First hole band in a continuum model of twisted bilayer MoSe₂ at 2°

Take a moiré period of 9.4 nm and a mass of 0.6 mₑ, rounded so that a wave p = (h, j), in reciprocal vectors 60° apart, costs 38|p|² = 38(h² + hj + j²) meV. Summing over g = (1, 0), (−1, 1), (0, −1), and with illustrative couplings, one valley's holes see −16 Σ cos(g·r + 75°) in layer 1 and −16 Σ cos(g·r − 75°) in layer 2. Tunnelling out of layer 2 multiplies by −24 Σ exp(iq·r), over q = (−1/3, −1/3), (2/3, −1/3), (−1/3, 2/3). Bloch vector k has p = k + G + K in layer 1 and k + G − K in layer 2, with K = (1/3, 1/3). G is any reciprocal vector. With bands E₁(k) ≤ E₂(k) ≤ …, bound the first one's width W and the gap Δ = min E₂ − max E₁, and test whether the band is topological.

Bounds not marked as approximate are rounded outwards (lower ones down, upper ones up), scaled squared distances up and margins down. Percentages and bounds on W and Δ come from the printed numbers.

The potential is at least −34 and the tunnelling at most 72 in norm, so H ≥ 38|p|² − 106. Using that on the waves beyond a cutoff, in the Schur complement, gives a lower matrix to set against Ritz's. At Γ and ±K, combine each wave with its turns by 120°, which takes (1, 0) to (−1, 1), and by 240°, weighted by 1, ωᵐ and ω²ᵐ, with ω = exp(2πi/3). H conserves this rotation index m, and the waves with |p|² ≤ 1/3 give these small matrices:

k | m | layer: diagonal entry | size of coupling | lowest level ≤ | with more waves
Γ | 0 | 1: 38/3 − 16 cos 75° ≈ 8.53; 2: 38/3 − 16 cos 75° ≈ 8.53 | 48 | −39.47 | [−49.55, −49.54]
Γ | 1 | 1: 38/3 − 16 cos 195° ≈ 28.121; 2: 38/3 − 16 cos 195° ≈ 28.121 | 24 | 4.13 | [−21.46, −21.45]
Γ | 2 | 1: 38/3 − 16 cos 315° ≈ 1.353; 2: 38/3 − 16 cos 315° ≈ 1.353 | 24 | −22.64 | [−27.33, −27.32]
K | 0 | 1: 38/3 − 16 cos 75° ≈ 8.53; 2: 0 | 24√3 | −37.52 | [−50.90, −50.89]
K | 1 | 1: 38/3 − 16 cos 315° ≈ 1.353 | – | 1.36 | [−21.56, −21.55]
K | 2 | 1: 38/3 − 16 cos 195° ≈ 28.121 | – | 28.13 | [−17.80, −17.79]

Inversion with the layers swapped gives −K the levels of K, with the same m. In the whole zone |k| ≤ 1/√3, and one lower matrix serves for all levels below −20 if the omitted waves lie higher:

waves | omitted waves at least | upper − lower for E₁ and E₂ at the corners
24 | 38(√(13/3) − 1/√3)² − 106 ≈ −20.01 | no bound
42 | 38(√(19/3) − 1/√3)² − 106 ≈ 37 | up to about 0.28
72 | 38(√(31/3) − 1/√3)² − 106 ≈ 158 | up to about 0.0010

The symmetry k → −k, the rotations and a mirror with complex conjugation leave 1/12 of the zone, a triangle with corners Γ = (0, 0), M = (1/2, 0) and K = (1/3, 1/3). Cut it into cells, and let μ ≤ E₁ be the lower matrix's least eigenvalue. For any point c, μ − 38|k − c|² is concave in k, so its least value at the corners bounds the whole cell. With rounded entries, four triangles give E₁ ≥ −51.67:

corners | μ there | c | 38 × squared distance to c | least difference
Γ, (1/4, 0), (1/6, 1/6) | −49.55, −50.19, −50.34 | (0.11, 0.1) | 1.26, 0.60, 0.44 | −50.81
(1/6, 1/6), (1/3, 1/12), K | −50.34, −50.63, −50.90 | (0.28, 0.25) | 1.12, 0.83, 0.55 | −51.46
(1/4, 0), M, (1/6, 1/6) | −50.19, −50.77, −50.34 | (0.36, 0.07) | 0.94, 0.56, 1.07 | −51.41
(1/3, 1/12), M, K | −50.63, −50.77, −50.90 | (0.41, 0.17) | 0.77, 0.83, 0.77 | −51.67

From above, freeze each cell's lowest state at its centre. Its energy is convex in k, so the corners prove E₁ ≤ −48.75:

corners | frozen state's energy there
Γ, (1/4, 0), (1/12, 1/12) | −48.75, −49.48, −49.68
(1/12, 1/12), (1/4, 0), (1/6, 1/6) | −49.50, −49.86, −50.05
(1/6, 1/6), M, K | −49.45, −49.70, −49.95
(1/4, 0), M, (1/6, 1/6) | −49.85, −49.83, −49.67

E₂ is bounded from below like E₁, after adding to the lower matrix a large multiple of the projector on the centre's lowest state, which has rank one. Conversely, E₁ ≤ −50.89962 at K, E₁ ≥ −49.54037 at Γ and E₂ ≤ −27.32650 at Γ, so Δ ≤ 22.21387 and W ≥ 1.35925. The slack is the distance to that, as a share of it. Now bisect the worst cell repeatedly, each half keeping its parent's bound if that is better. Here the corner values and distances aren't rounded.

triangles, at most | min E₁ ≥ | max E₁ ≤ | min E₂ ≥ | W ≤ | slack | time
4 | −51.63 | −48.75 | −27.75 | 2.88 | 112% | 0.1 s
16 | −50.940 | −49.537 | −27.327 | 1.403 | 3.2% | 0.6 s
64 | −50.89985 | −49.54034 | −27.32668 | 1.35951 | 0.019% | 1.5 s

So 1.35925 ≤ W ≤ 1.35951 and 22.21366 ≤ Δ ≤ 22.21387 meV. The band is isolated, with Δ/W ≥ 16, and has m = 0, 0 and 0 at Γ, K and −K. Up to sign, their sum is the Chern number modulo 3, so that is a multiple of 3, perhaps zero.

As the phase varies from its 75°, these are the lowest state's m and the least margin by which it lies below the next:

phase | Γ | K | −K
10° | 0, by 41 | 0, by 44 | 0, by 44
40° | 0, by 36 | 0, by 40 | 0, by 40
70° | 0, by 24 | 0, by 31 | 0, by 31
100° | 0, by 9.9 | 0, by 19 | 0, by 19
130° | 2, by 0.56 | 0, by 12 | 0, by 12
160° | 2, by 3.5 | 0, by 12 | 0, by 12

So bands 1 and 2 touch at Γ between 100 and 130°.